Necessary and sufficient conditions for the well 1/(1 + r⁴) to bind

In the continuum in three dimensions, H = −∇² − g v(r) (ħ = 1, mass ½), with v(r) = 1/(1 + r⁴). For angular momenta ℓ = 0, 1, 4, 5, 6, 7 and 10, bound the coupling at which the first bound state appears.

Bounds and their coefficients are rounded outwards (lower bounds down, sufficient couplings up). The table of lower bounds and the errors come from the printed numbers.

With t = ln r and λ = ℓ + ½, a sector binds exactly when some w(t), which stands for √r times the radial function, has ∫(w′² + λ²w²) dt < g∫q w² dt, where q = r²v. Hölder's inequality and the sharp Sobolev inequality on the line then require g^p I(p) ≥ C(2λ)^(2p−1), with I(p) = ∫q^p dt and C = p^p Γ(p)²/((p − 1)^(p−1) Γ(2p)) (Glaser–Martin–Grosse–Thirring). p = 1 is Bargmann's condition.

I(1) = ∫ r/(1 + r⁴) dr = π/4 ≈ 0.785398, so g ≥ 2.5464λ
I(5/4) = ∫ r^(3/2)/(1 + r⁴)^(5/4) dr ≈ 0.567586, so g ≥ 4.0563λ^(6/5)
I(3/2) = ∫ r²/(1 + r⁴)^(3/2) dr ≈ 0.423607, so g ≥ 4.5276λ^(4/3)
I(2) = ∫ r³/(1 + r⁴)² dr = 1/4 = 0.25, so g ≥ 4.6188λ^(3/2)
I(3) = ∫ r⁵/(1 + r⁴)³ dr = π/32 ≈ 0.0981748, so g ≥ 4.1857λ^(5/3)
I(4) = ∫ r⁷/(1 + r⁴)⁴ dr = 1/24 ≈ 0.0416667, so g ≥ 3.7978λ^(7/4)
I(6) = ∫ r¹¹/(1 + r⁴)⁶ dr = 1/120 ≈ 0.00833333, so g ≥ 3.3135λ^(11/6)
p → ∞ is Hardy's bound. q peaks at r ≈ 1.00, where dq/dr = 2r/(1 + r⁴) − 4r⁵/(1 + r⁴)² vanishes, and q ≤ 0.5 gives g ≥ 2λ².

The resulting lower bounds on g are:
ℓ | p = 1 | 5/4 | 3/2 | 2 | 3 | 4 | 6 | ∞
0 | 1.27 | 1.765 | 1.7967 | 1.63 | 1.31 | 1.12 | 0.929 | 0.500
1 | 3.81 | 6.59 | 7.77 | 8.485 | 8.22 | 7.72 | 6.96 | 4.50
4 | 11.4 | 24.6 | 33.6 | 44.0 | 51.3 | 52.802 | 52.22 | 40.5
5 | 14.0 | 31.3 | 43.9 | 59.5 | 71.7 | 75.01 | 75.44 | 60.5
6 | 16.5 | 38.3 | 54.9 | 76.5 | 94.7 | 100.4 | 102.47 | 84.5
7 | 19.0 | 45.5 | 66.4 | 94.8 | 120 | 129.0 | 133.21 | 112
10 | 26.7 | 68.1 | 104 | 157 | 210 | 232 | 246.8 | 220

As v never rises, the s wave also needs √g ∫√v dr ≥ π/2 (Calogero–Cohn), and ∫√v dr ≈ 1.85407 gives g ≥ 0.71. Martin's s-wave condition is g² ∫v dr ∫r²v dr ≥ 1. Here ∫v dr ≈ 1.11072 and ∫r²v dr ≈ 1.11072, so g ≥ 0.90.

Any trial w gives a sufficient coupling, the left side's integral over the right's. Calogero's has a kink at r = R, and the Sobolev optimizers are smooth.
ℓ = 0: √min(r/R, R/r) with R = 1 gives 1/0.48750, or 2.06. √sech(ln r) gives (3π/8)/0.650645, or 1.8107.
ℓ = 1: min(r/R, R/r)^(3/2) with R = 1 gives 3/0.26605, or 11.28. sech(3 ln(r)/2) gives 4/0.468745, or 8.534.
ℓ = 4: min(r/R, R/r)^(9/2) with R = 1 gives 9/0.10654, or 84.5. sech³(3 ln(r)/2) gives (576/35)/0.310978, or 52.921.
ℓ = 5: min(r/R, R/r)^(11/2) with R = 1 gives 11/0.088276, or 124.7. sech⁵(11 ln(r)/10) gives (512/21)/0.321254, or 75.90.
ℓ = 6: min(r/R, R/r)^(13/2) with R = 1 gives 13/0.075275, or 173. sech⁵(13 ln(r)/10) gives (6656/231)/0.281080, or 102.512.
ℓ = 7: min(r/R, R/r)^(15/2) with R = 1 gives 15/0.065570, or 229. sech⁵(3 ln(r)/2) gives (2560/77)/0.249262, or 133.381.
ℓ = 10: min(r/R, R/r)^(21/2) with R = 1 gives 21/0.047205, or 445. sech⁸(21 ln(r)/16) gives (688128/12155)/0.226631, or 249.802.

A validated node count gives the true thresholds, and relative errors are measured from the middle of its interval. The table has them for the better upper bound and for the best finite p above. Its last columns share out the latter's loss, unless that is negligible, between the two inequalities, in the true state (uncertified).
ℓ | between | upper bound's error | p | its error | Hölder's share | Sobolev's
0 | 1.80569 and 1.80570 | 0.28% | 3/2 | 0.50% | 65% | 35%
1 | 8.5180 and 8.5181 | 0.19% | 2 | 0.39% | 70% | 30%
4 | 52.8754 and 52.8755 | 0.086% | 4 | 0.14% | 62% | 38%
5 | 75.684 and 75.685 | 0.28% | 6 | 0.32% | 56% | 44%
6 | 102.4977 and 102.4978 | 0.014% | 6 | 0.027% | – | –
7 | 133.3143 and 133.3144 | 0.050% | 6 | 0.078% | 59% | 41%
10 | 249.7754 and 249.7755 | 0.011% | 6 | 1.2% | 55% | 45%